Ising model on the square bilayer, with J₁, J₁′, J₂, W and h

The infinite square bilayer consists of the integer points (x, y, z) with z = 0 or 1, with metric R² = x² + y² + z². Each site has a spin σ = ±1, and H = Σ J σᵢσⱼ + Σ W σᵢσⱼσₖ − Σ h σᵢ, counting each pair once, with couplings labelled by symmetry class. W acts on every image of the right triangle (0,0,0), (1,0,0), (0,1,0) (4 per site).

class | R² | example | pairs per site
1 | 1 | (0,0,0) to (1,0,0), Δz = 0 | 2
1′ | 1 | (0,0,0) to (0,0,1), Δz = ±1 | 1/2
2 | 2 | (0,0,0) to (1,0,1), Δz = ±1 | 2

Bound the ground-state energy per site, E₀, for (J₁, J₁′, J₂, W, h) = (6, −6, 2, 1, 38), (3, 2, 1, 1, 18) and (3, −1, −1, 1, 2).

With spatial averages M = ⟨σ⟩, C = ⟨σᵢσⱼ⟩ and T = ⟨σᵢσⱼσₖ⟩, the energy per site is E = 2J₁C₁ + (1/2)J₁′C₁′ + 2J₂C₂ + 4WT − hM. An inequality that holds in every state of a small cluster can be averaged over all the cluster's symmetry images. That makes it a linear constraint on these moments in any configuration, periodic or not. Below, a, b, c, … are the values on a cluster's sites, in order, and brackets give the classes of their pairs. Each step adds a constraint that the last optimum violates, and minimizes E again. The steps were picked from a wider search, with the final certificate known.

For (6, −6, 2, 1, 38), E = −38M + 12C₁ − 3C₁′ + 4C₂ + 4T. Term by term, E ≥ −61 at the moments (M, C₁, C₁′, C₂, T) = (1, −1, 1, −1, −1).
On the pair a (0,0,0), b (1,0,0) [in class 1], L₁ = ⟨(1−a)(1−b)⟩ = 1 − 2M + C₁ ≥ 0. It was −2 at the last optimum; now linear programming gives E ≥ −37 at (1, 1, 1, −1, −1).
On (0,0,0), (1,0,1) [in class 2], L₂ = ⟨(1−a)(1−b)⟩ = 1 − 2M + C₂ ≥ 0. It was −2; now E ≥ −29 at (1, 1, 1, 1, −1).
On the right triangle a (0,0,0), b (1,0,0), c (0,1,0), add these lines, whose means follow the arrows:
  −(b + c) → −2M
  −(ab + ac) → −2C₁
  2abc → 2T
Over 2³ states the least sum is −2, so L₃ = 1 − M − C₁ + T ≥ 0. It was −2; now E ≥ −25 at (1/3, −1/3, 1, −1/3, −1).
On the square a (0,0,0), b (1,0,0), c (0,1,0), d (1,1,0), add:
  ab + ac + bd + cd → 4C₁
  2(abc + abd + acd + bcd) → 8T
Over 2⁴ states the least sum is −4, so L₄ = 1 + C₁ + 2T ≥ 0. It was −4/3; now E ≥ −24 at (1/2, 0, 1, 0, −1/2).
The certificate is E + 24 = (55/4)L₁ + 4L₂ + (5/2)L₃ + (3/4)L₄ + 3(1 − C₁′), in which no term is negative. From above, a search of periodic cells suggests σ = −1 only at (0,0,0), (0,0,1), with periods (2,0,0), (0,2,0) (8-site cell). Per cell 8 of 16, 0 of 4 and 8 of 16 pairs are antiparallel, which matches the optimum, so E₀ = −24.
Relative to the ordering energy (a uniformly random configuration’s energy minus this one’s), 24, the gap went 154%, 54%, 21%, 4.2%, 0, and dropping one constraint reopens it to 104% (L₁), 21% (L₂), 21% (L₃) or 4.2% (L₄). For general couplings the multipliers are (4J₁ − 12J₂ − 4W + 3h)/8 on L₁, 2J₂ on L₂, (4W + h − 4J₁ − 4J₂)/4 on L₃, (4J₁ + 4J₂ + 12W − h)/8 on L₄ and −J₁′/2 on (1 − C₁′). Varying h alone, the proof holds for 28 ≤ h ≤ 44. Below 28 the structure is beaten by σ = −1 only where x + y ≡ 0 mod 2 (4-site cell), with moments (0, −1, 1, −1, 0). Above 44 it is beaten by σ = +1 everywhere, with moments (1, 1, 1, 1, 1).

For (3, 2, 1, 1, 18), E = −18M + 6C₁ + C₁′ + 2C₂ + 4T. With L₁ to L₄, E ≥ −12 at (1/2, 0, −1, 0, −1/2).
On (0,0,0), (0,0,1) [in class 1′], L₅ = ⟨(1−a)(1−b)⟩ = 1 − 2M + C₁′ ≥ 0. It was −1; now E ≥ −11 at (1/2, 0, 0, 0, −1/2).
The certificate is E + 11 = (11/2)L₁ + 2L₂ + L₃ + (3/2)L₄ + L₅. Take σ = −1 only at (0,0,0), (1,1,1), with periods (2,0,0), (0,2,0) (8-site cell). Per cell 8 of 16, 2 of 4 and 8 of 16 pairs are antiparallel, which matches the optimum, so E₀ = −11.
Relative to the ordering energy, 11, the gap went 9.1%, 0, and dropping one constraint reopens it to 91% (L₁), 18% (L₂), 18% (L₃), 18% (L₄) or 9.1% (L₅). As C₂ = −(3/4)L₁ + L₂ − (1/2)L₃ + (1/4)L₄, any configuration within ε of E₀ has −(1/2)ε ≤ C₂ ≤ (1/2)ε.

For (3, −1, −1, 1, 2), E = −2M + 6C₁ − (1/2)C₁′ − 2C₂ + 4T. With L₁ to L₅, E ≥ −17/2 at (0, −1, 1, 1, 0).
On (0,0,0), (1,0,0), (0,0,1) [ab in class 1; ac in 1′; bc in 2], ⟨(a+b−c)²⟩ = 3 + 2C₁ − 2C₁′ − 2C₂ ≥ 1, as the sum is odd, so L₆ = 1 + C₁ − C₁′ − C₂ ≥ 0. It was −2; now E ≥ −15/2 at (0, −1, −1, 1, 0).
The certificate is E + 15/2 = L₁ + 2L₄ + (1/2)L₆ + (5/2)(1 + C₁) + (3/2)(1 − C₂). Take σ = −1 only where x + y + z ≡ 0 mod 2 (4-site cell). Per cell 8 of 8, 2 of 2 and 0 of 8 pairs are antiparallel, which matches the optimum, so E₀ = −15/2.
Relative to the ordering energy, 15/2, the gap went 13%, 0, and dropping one constraint reopens it to 53% (L₄) or 13% (L₆). Dropping just L₁ costs nothing. The simpler choice of σ = −1 everywhere has moments (−1, 1, 1, 1, −1), so the certificate's nonzero terms are L₁ = 4 and 1 + C₁ = 2, and it lies 4 + (5/2)·2 = 9 above the lower bound.

The searches whose results were kept took 0.7 s.